Is there a gap in the truncated ν = 1/3 Haldane pseudopotential on a thin cylinder?

Spinless fermions fill an infinite row of Landau orbitals, at any filling, with H = Σ(nᵢnᵢ₊₂ + κqᵢ†qᵢ), qᵢ = cᵢ₊₁cᵢ₊₂ − λcᵢcᵢ₊₃, κ = 1 and λ = 1/4. Each nᵢnᵢ₊₂ is shared equally by the two four-site terms that contain it. In occupation numbers H = Σhᵢ, where hᵢ acts on 4 consecutive sites as (17/16)P₁ + (1/2)P₂ + (3/2)P₃ + (9/16)P₄ + (33/16)P₅, with orthogonal projectors on
P₁: 4|0110⟩ − |1001⟩
P₂: the span of |0101⟩, |1010⟩
P₃: the span of |0111⟩, |1110⟩
P₄: the span of |1011⟩, |1101⟩
P₅: |1111⟩
Bound Δ, the infimum of the positive spectrum over all finite defects and domain walls between zero-energy states.

All bounds are rounded outwards (lower ones down, upper ones up). The percentage width comes from the printed bounds, as does the percentage after “at least”, which is rounded down.

The moves conserve the count N(1). Up to period 3, the repeating pattern on which no term acts is 0.

Upper bounds. H maps a finite defect in such patterns only to other shapes and positions of it, and any positive level among these is at least Δ. A search of hundreds of defects for low levels gave these examples:
- …000 11 000… and …000 1001 000… form a closed class, which stays in place. On it 16H = [[16,−4], [−4,1]]. Here there is 1 zero mode, and the next level is 17/16.
- …000 1011 000…, …000 11001 000… and …000 100101 000… form a closed class, which stays in place. On it 16H = [[33,−4,0], [−4,17,−4], [0,−4,17]]. Here the lowest level is at most 0.7869, a root of 4096x³ − 17152x² + 22064x − 8737.
- …000 1100011 000…, …000 10010011 000…, …000 11001001 000…, …000 10001101 000…, …000 10110001 000… and …000 100101001 000… form a closed class, which stays in place. On it 16H = [[32,−4,−4,0,0,0], [−4,18,0,−4,0,−4], [−4,0,18,0,−4,−4], [0,−4,0,33,0,0], [0,0,−4,0,33,0], [0,−4,−4,0,0,18]]. Here the lowest level is at most 0.693772, a root of 1024x⁴ − 6464x³ + 14560x² − 13641x + 4377.

On 5 sites, h₁+h₂ splits the strings on which it acts into connected classes:
00101 (and 1 more with this spectrum): 1/2
00110 01001 (and 1 more with this spectrum): [[16,−4], [−4,1]]/16, eigenvalues 0, 17/16
00111 (and 1 more with this spectrum): 3/2
01010 (and 1 more with this spectrum): 1
01011 (and 1 more with this spectrum): 17/16
01101 10011 (and 1 more with this spectrum): [[25,−4], [−4,1]]/16, characteristic polynomial 256x² − 416x + 9, eigenvalues (13 − 4√10)/16, (13 + 4√10)/16
01110: 3
01111 (and 1 more with this spectrum): 57/16
10111 (and 1 more with this spectrum): 33/16
11011: 9/8
11111: 33/8

On 7 sites, h₁+h₂+h₃+h₄ has these lowest classes:
0000101 (and 3 more with this spectrum): 1/2
0001010 (and 2 more with this spectrum): 1
0001101 0010011 (and 1 more with this spectrum): [[25,−4], [−4,1]]/16, characteristic polynomial 256x² − 416x + 9, eigenvalues (13 − 4√10)/16, (13 + 4√10)/16
0010110 0011001 0100101 (and 1 more with this spectrum): [[33,−4,0], [−4,17,−4], [0,−4,9]]/16, characteristic polynomial 4096x³ − 15104x² + 15664x − 4377, eigenvalues 0.453, 1.11, 2.12
0011010 0100110 0101001 (and 1 more with this spectrum): [[33,−4,0], [−4,17,−4], [0,−4,17]]/16, characteristic polynomial 4096x³ − 17152x² + 22064x − 8737, eigenvalues 0.787, 1.28, 2.12
0101101 0110011 1001011 (and 1 more with this spectrum): [[42,−4,0], [−4,17,−4], [0,−4,18]]/16, characteristic polynomial 1024x³ − 4928x² + 6976x − 2973, eigenvalues 0.822, 1.33, 2.67
0110001 1000110 1001001: [[8,0,−2], [0,8,−2], [−2,−2,1]]/8, eigenvalues 0, 1, 9/8
0110101 1001101 1010011 (and 1 more with this spectrum): [[41,−4,0], [−4,26,−4], [0,−4,9]]/16, characteristic polynomial 2048x³ − 9728x² + 13096x − 4397, eigenvalues 0.505, 1.62, 2.63

A short certificate, checked exactly, is M = 0.35{h₁,h₂} + 0.3{h₂,h₃} + 0.35{h₃,h₄} + 0.5{h₁,h₃} + 0.5{h₂,h₄} + {h₁,h₄} + ΣᵢΣ_P aᵢ(P) g(P) Pᵢ ≥ 0, where h = Σg(P) P:
projector | g | a₁, a₂, a₃, a₄ | g − Σa
P₁ | 17/16 | 0.2, 0.1, 0.1, 0.22 | 0.4425
P₂ | 1/2 | 0.15, −0.15, −0.1, 0.16 | 0.44
P₃ | 3/2 | 0.8, −0.3, −0.3, 0.86 | 0.44
P₄ | 9/16 | 0.8, −0.8, −0.75, 0.87 | 0.4425
P₅ | 33/16 | 2, −1.2, −1.2, 2.02 | 0.4425
The anticommutators have total weight 1 at each distance up to 3, as in H², and farther terms commute and have products ≥ 0. So the translates of M add up to at most H² − 0.44H, and Δ ≥ 0.44. On the tightest classes of connected states on which a term acts, M is
0000101 (and 1 more with this spectrum): 2/25
0001100 0010010 (and 1 more with this spectrum): [[16,−4], [−4,1]]/160, eigenvalues 0, 17/160
0001101 0010011: [[6292,−475], [−475,40]]/6400, eigenvalues 0.000643, 0.989
0010100: 1/40
0010110 0011001 0100101: [[5028,−1867,200], [−1867,1128,−610], [200,−610,752]]/6400, eigenvalues 0.00462, 0.167, 0.908
0011010 0100110 0101001: [[2536,−815,100], [−815,924,−801], [100,−801,904]]/3200, eigenvalues 0.000911, 0.437, 0.926
0101100 0110010 1001010: [[2430,−815,100], [−815,860,−785], [100,−785,996]]/3200, eigenvalues 0.00324, 0.439, 0.897
0101101 0110011 1001011: [[16137,−1945,200], [−1945,1720,−1670], [200,−1670,4802]]/6400, eigenvalues 0.125, 0.852, 2.56
0110100 1001100 1010010: [[976,−367,40], [−367,224,−122], [40,−122,144]]/1280, eigenvalues 0.00260, 0.163, 0.885
0110101 1001101 1010011: [[14712,−3535,200], [−3535,7222,−925], [200,−925,720]]/6400, eigenvalues 0.0913, 0.927, 2.52
1010000 (and 1 more with this spectrum): 3/40
1010110 1011001 1100101: [[14828,−3567,200], [−3567,6978,−925], [200,−925,752]]/6400, eigenvalues 0.0952, 0.894, 2.54
1011000 1100100: [[1208,−95], [−95,8]]/1280, eigenvalues 0.000411, 0.950
1011010 1100110 1101001: [[16097,−1945,200], [−1945,1848,−1702], [200,−1702,4398]]/6400, eigenvalues 0.127, 0.805, 2.56

Lower bounds. Let εₘ be the least nonzero level of m consecutive terms with open ends. Terms more than 3 apart commute, so their products are ≥ 0, and ‖h‖ ≤ 33/16. Squaring the block and adding its translates, as Knabe did, then gives Δ ≥ (mεₘ − 3² × 33/16)/(m − 3), which no length below makes positive. More flexibly, a semidefinite program makes Σᵢⱼhᵢhⱼ/(m − |i − j|) − γΣhᵢ/m + Y⊗1 − 1⊗Y ≥ 0 on the block, where Y acts on the excited states of m − 1 terms, within each class of strings that they connect. Over all translates Y cancels and only distant products are missing, so H² ≥ γH and Δ ≥ γ.
m | largest matrix | εₘ ≥ | in the class of | unknowns in Y | γ | seconds
4 | 3 | 0.0219 | 0001101 | 58 | 0.548 | 0.4
5 | 6 | 0.0206 | 01100011 | 138 | 0.659 | 0.8
6 | 6 | 0.0206 | 001100011 | 327 | 0.6871 | 2
7 | 10 | 0.0206 | 0001100011 | 760 | 0.6906 | 4
8 | 10 | 0.0206 | 00001100011 | 1756 | 0.6924 | 10
9 | 20 | 0.0206 | 000001100011 | 4051 | 0.693771 | 28

What mattered at m = 8. Each version of that inequality is limited by a worst block state (uncertified), whose products at distance 0, 1, … add up to about the best γ, in units of its energy. With Y = 0 it has 32, 18, ≈0, <1, <1, ≈0, 18, 32% of its energy on successive terms (averaged over degenerate states), whereas Y forces equal shares.
version | % of its energy in the leading parts of h | products by distance | γ
Y = 0 | P₄: 64, P₁: 36 | 0.745, −0.822, ≈0, −0.006, ≈0, ≈0, ≈0, ≈0 | none
no products beyond distance 3 | P₂: 57, P₁: 40, P₄: 3 | 0.727, 0.286, −0.197, −0.213 | 0.603
full | P₂: 56, P₁: 43, P₄: 1 | 0.742, 0.275, −0.157, −0.169, ≈0, 0.001, 0.0003, 0.001 | 0.6924

So 0.693771 ≤ Δ ≤ 0.693772, a width of under 0.001% of the upper bound. The level ε₉ ≤ 0.0207, with 33, 17, ≈0, ≈0, <1, ≈0, ≈0, 17, 33% of its energy on successive terms (averaged over its degenerate states), lies at least 97% below Δ: the ends put it inside the bulk gap.